Casimir bounds for Fe₈ as a sulfide-bridged doubly bridged double cubane

Sites 1, 2, 7, 8 are Fe²⁺ (s = 2); sites 3, 4, 5, 6 are Fe³⁺ (s = 5/2). H = Σ J Sᵢ·Sⱼ over 14 bonds (model values, cm⁻¹):
J = 300 on 3–4, 5–6
J = 250 on 1–3, 1–4, 2–3, 2–4, 5–7, 5–8, 6–7, 6–8
J = 200 on 3–6, 4–5
J = 150 on 1–2, 7–8
Bound E₀, the lowest of its 810,000 energies, by splitting H into solvable pieces.

Bounds are rounded outwards (lower ones down, upper ones up). Gaps, the slack and its shares come from the printed numbers.

If H is a sum of pieces, E₀ is at least the sum of their lowest eigenvalues. S(A) sums the spins on the sites A, so S(A)² = Σ s(s+1) + 2Σ Sᵢ·Sⱼ. Two such spins of sizes a and b, coupled to c (written a ⊗ b → c), have S(A)·S(B) = [c(c+1) − a(a+1) − b(b+1)]/2. Images are under the 16 symmetries generated by (7 8), (3 4)(5 6), (1 2) and (1 7)(2 8)(3 5)(4 6).

Minimizing each bond, E₀ ≥ −2×150×2×(2 + 1) − 8×250×2×(5/2 + 1) − 2×300×(5/2)×(5/2 + 1) − 2×200×(5/2)×(5/2 + 1) = −24550. That would need S₃·S(1,2,4,6) = −2×7 − 2×8.75 = −31.5, below its minimum −25.

A star is a site with some of its neighbours. A linear program shares the couplings among stars:
  100 S₃·S(1,2,4,6) ≥ −100×(5/2)×(9 + 1) = −2500; likewise S₄·S(1,2,3,5), S₅·S(4,6,7,8) and S₆·S(3,5,7,8)
  75 S₁·S(2,3,4) ≥ −75×2×(7 + 1) = −1200; likewise S₂·S(1,3,4), S₇·S(5,6,8) and S₈·S(5,6,7)
  50 S₃·S(1,2,4) ≥ −50×(5/2)×(13/2 + 1) = −937.5; likewise S₄·S(1,2,3), S₅·S(6,7,8) and S₆·S(5,7,8)
  25 S₁·S(3,4) ≥ −25×2×(5 + 1) = −300; likewise S₂·S(3,4), S₇·S(5,6) and S₈·S(5,6)
Pairs in several pieces get their full J: 2×75 = 150 on 1–2; 100 + 75 + 50 + 25 = 250 on 1–3; 2×100 + 2×50 = 300 on 3–4; 2×100 = 200 on 3–6 (and pairs equivalent by symmetry). So E₀ ≥ −4×2500 − 4×1200 − 4×937.5 − 4×300 = −19750. No weights do better: ⟨Sᵢ·Sⱼ⟩ = −4 on 1–2, 7–8; −6 on 1–3, 1–4, 2–3, 2–4, 5–7, 5–8, 6–7, 6–8; −6.75 on 3–4, 5–6; −6.25 on 3–6, 4–5 obeys all such inequalities at this energy. But it makes S(1,2,3,4)² = 29.5 + 2×(−4 − 4×6 − 6.75) = −40, below its minimum 0.

Adding triangles and tetrahedra:
  100 S(1,2,3,4)² ≥ 0; likewise S(5,6,7,8)²
  25 S(1,3,4)² ≥ 0; likewise S(2,3,4)², S(5,6,7)² and S(5,6,8)²
  −50 S₁·S₂ ≥ −50×2×2 = −200; likewise S₇·S₈
  200 S₃·S₆ ≥ −200×(5/2)×(5/2 + 1) = −1750; likewise S₄·S₅
Pairs in several pieces get their full J: 200 − 50 = 150 on 1–2; 200 + 50 = 250 on 1–3; 200 + 2×50 = 300 on 3–4 (and pairs equivalent by symmetry). Subtract the squares' s(s+1) terms, 500×6 + 600×8.75 = 8250. So E₀ ≥ −2×200 − 2×1750 − 8250 = −12150. Bicliques such as S(1,2)·S(3,4) gain nothing.

S(A)², S(B)² and S(A)·S(B) commute, so mixed pieces are solvable too, bonded or not:
  100 S₃·S(1,2,4,6) + 21 S(1,2,4,6)² is least at 5/2 ⊗ 5 → 5/2: 100×(−15) + 21×30 = −870 [4 images]
  78 S(1,2)·S(3,4) + 3 S(1,2)² + 50 S(3,4)² is least at 4 ⊗ 3 → 1: 78×(−15) + 3×20 + 50×12 = −510 [2 images]
  −42 S₃·S(5,7,8) + 15 S(5,7,8)² is least at 5/2 ⊗ 7/2 → 6: −42×8.75 + 15×15.75 = −131.25 [4 images]
Pairs in several pieces get their full J: 2×42 + 2×30 + 6 = 150 on 1–2; 100 + 78 + 42 + 30 = 250 on 1–3; 42 − 42 = 0 on 1–5; 3×100 = 300 on 3–4; 2×42 − 2×42 = 0 on 3–5; 2×100 = 200 on 3–6 (and pairs equivalent by symmetry). Subtract the squares' s(s+1) terms, 428×8.75 + 300×6 = 5545. So E₀ ≥ −4×870 − 2×510 − 4×131.25 − 5545 = −10570.

Any state's mean energy bounds E₀ from above. A collinear state with 3, 4, 7, 8 down frustrates 1–2, 3–4, 5–6, 7–8 and gives −10×1250 + 2×600 + 2×1875 = −7550. In a coupled state Sᵢ acts as gᵢS(A) (projection theorem), with g = 1 at first. Joining A to B adds the energy K times the product S(A)·S(B), where K = Σ J gᵢgⱼ over the bonds between them:
  Align S(1,2) to 4: g = 1/2, inner bonds 150×4 = 600.
  Align S(3,8) to 9/2: g = 4/9 for s = 2 and 5/9 for s = 5/2.
  Align S(4,7) to 9/2: g = 4/9 for s = 2 and 5/9 for s = 5/2.
  S(3,8) with S₆, 9/2 ⊗ 5/2 → 2: product (6 − 24.75 − 8.75)/2 = −13.75, K = 200×(5/9) + 250×(4/9) = 2000/9, energy −27500/9; g scales by (24.75 − 13.75)/6 = 11/6 and −5/6.
  S(1,2) with S(3,6,8), 4 ⊗ 2 → 2: product (6 − 20 − 6)/2 = −10, K = 2×250×(1/2)×(55/54) = 6875/27, energy −68750/27; g scales by (20 − 10)/6 = 5/3 and −2/3.
  S(4,7) with S₅, 9/2 ⊗ 5/2 → 2: product (6 − 24.75 − 8.75)/2 = −13.75, K = 200×(5/9) + 250×(4/9) = 2000/9, energy −27500/9; g scales by (24.75 − 13.75)/6 = 11/6 and −5/6.
  S(1,2,3,6,8) with S(4,5,7), 2 ⊗ 2 → 0: product (0 − 6 − 6)/2 = −6, K = 2×250×(5/6)×(55/54) + 300×(−55/81)×(55/54) + 300×(−5/6)×(5/9) + 250×(5/9)×(22/27) + 250×(−5/6)×(−44/81) + 150×(−44/81)×(22/27) = 6425/27, energy −12850/9.
So E₀ ≤ 600 − 2×27500/9 − 68750/27 − 12850/9 < −9485, with S = 0.

method | certified E₀ | relative gap to −10241
14 bonds | ≥ −24550 | 140%
+ 60 stars | ≥ −19750 | 93%
+ 10 triangles and tetrahedra | ≥ −12150 | 19%
+ 7 bicliques | ≥ −12150 | 19%
10 pieces as above | ≥ −10570 | 3.2%
best mixed pieces found (0.1 s) | ≥ −10565 | 3.2%
SDP, ⟨O†O⟩ ≥ 0 for O linear in the spins (7 moments, <0.1 s) | ≥ −11951 | 17%
SDP, O quadratic (67 moments, 0.1 s) | ≥ −10443 | 2.0%
collinear | ≤ −7550 | 26%
coupled | ≤ −9485 | 7.4%
matrix-product state (34 multiplets kept, S = 0, 1 s) | ≤ −10241 | 0

Uncertified ⟨Sᵢ·Sⱼ⟩, averaged over images, in the matrix-product state (coupled state in brackets): 4.00 (3.33) on 1–2, −4.26 (−4.75) on 1–3, −0.22 (3.46) on 3–4, −6.95 (−7.64) on 3–6. The last split's slack, −10241 + 10570 = 329, divides among its pieces by how far their means in that state (from unrounded correlations) exceed their minima:
piece | mean | minimum | share with images
78 S(1,2)·S(3,4) + 3 S(1,2)² + 50 S(3,4)² | −417 | −510 | 57%
100 S₃·S(1,2,4,6) + 21 S(1,2,4,6)² | −849 | −870 | 26%
−42 S₃·S(5,7,8) + 15 S(5,7,8)² | −116.6 | −131.25 | 18%
Rounding makes the shares total 101%.